Frustrating spins 2 on a doubly bridged pair of triangles

All 6 sites have spin s = 2. H = Σ J Sᵢ·Sⱼ over 8 bonds:
J = 2 on 1–2, 2–3, 4–5, 4–6
J = 1 on 2–5, 3–4
J = x on 1–3, 5–6
As x rises from 0, bound the first point x* at which the ground state's total spin changes.

Bounds are rounded outwards (lower ones down, upper ones up), and the intercepts and slopes of the states' lines are rounded up. Percentages come from the printed bounds.

Write H = A + xB. For x ≤ 0, Lieb–Mattis applies to the sublattices {1,3,5,6} and {2,4}, of spins 4×2 = 8 and 2×2 = 4, so S = 4. Let E be the lowest energy with S = 4, and F that of the other 12 sectors. Certified diagonalization (<0.1 s) gives, at x = 0:
S | multiplets | energy ≥ | slope ⟨B⟩ ≤
0 | 65 | −35.660 | 5.743
1 | 180 | −38.654 | 5.165
2 | 260 | −41.546 | 5.739
3 | 295 | −44.250 | 6.725
4 | 285 | −46.786 | 7.905
5 | 240 | −40.318 | 7.886
6 | 180 | −32.634 | 7.858
7 | 120 | −23.704 | 7.830
The 5 sectors left out have energy ≥ −13.521.

Split B into solvable pieces:
  S₁·S₃ ≥ −2×(2 + 1) = −6; likewise S₅·S₆
So B ≥ −2×6 = −12. By Weyl, F ≥ −44.25 − 12x while E's state at x = 0 gives E ≤ −46.785 + 7.905x, so x* ≥ 2.535/19.905 ≥ 0.127.

E and F are concave, so they lie above their chords and below their states' lines ⟨A⟩ + x⟨B⟩. The spin holds while one of E's lines is under F's chords, and has changed once one of F's lines is under E's chords. A coarse scan first finds the spin changed at x = 1.5, so start there.
x = 1.5: E ≥ −35.06 with line −46.514 + 7.637x, and F ≥ −38.698 (S = 1) with line −34.598 − 2.732x.
  −46.785 + 7.905x minus F's chord is −2.535 at 0 and 3.7705 at 1.5, so x* ≥ 1.5×2.535/6.3055 ≥ 0.60.
  −34.598 − 2.732x minus E's chord is 12.188 at 0 and −3.636 at 1.5, so x* ≤ 1.5×12.188/15.824 ≤ 1.16.
x = 1: E ≥ −38.925 with line −46.721 + 7.797x, and F ≥ −38.804 (S = 3) with line −43.176 + 4.373x.
  [0, 1] is safe: at worst, at 1, −38.924 < −38.804.
  −46.721 + 7.797x minus F's chord is −0.12 at 1 and 3.6725 at 1.5, so x* ≥ 1 + 0.5×0.12/3.7925 ≥ 1.015.
  −43.176 + 4.373x minus E's chord is 0.122 at 1 and −1.5565 at 1.5, so x* ≤ 1 + 0.5×0.122/1.6785 ≤ 1.037.
x = 1.05: E ≥ −38.5347 with line −46.7107 + 7.7868x, and F ≥ −38.5868 (S = 3) with line −43.1092 + 4.3072x.
  −46.7107 + 7.7868x minus F's chord is −0.1199 at 1 and 0.05224 at 1.05, so x* ≥ 1 + 0.05×0.1199/0.17214 ≥ 1.0348.
  −43.1092 + 4.3072x minus E's chord is 0.123 at 1 and −0.05194 at 1.05, so x* ≤ 1 + 0.05×0.123/0.17494 ≤ 1.0352.

So 1.0348 ≤ x* ≤ 1.0352. The width is 0.039% of the lower end, and Weyl's bound reached 12% of that end. To first order in x, S = 3 would cross at (−44.25 + 46.786)/(7.905 − 6.725) ≈ 2.15. Classical spins start to cant near 1.00. Further diagonalization finds a ground state with S = 3 at x = 1.04; S = 1 at x = 1.5; S = 0 at x = 2; S = 1 at x = 3; S = 2 at x = 5 and 10.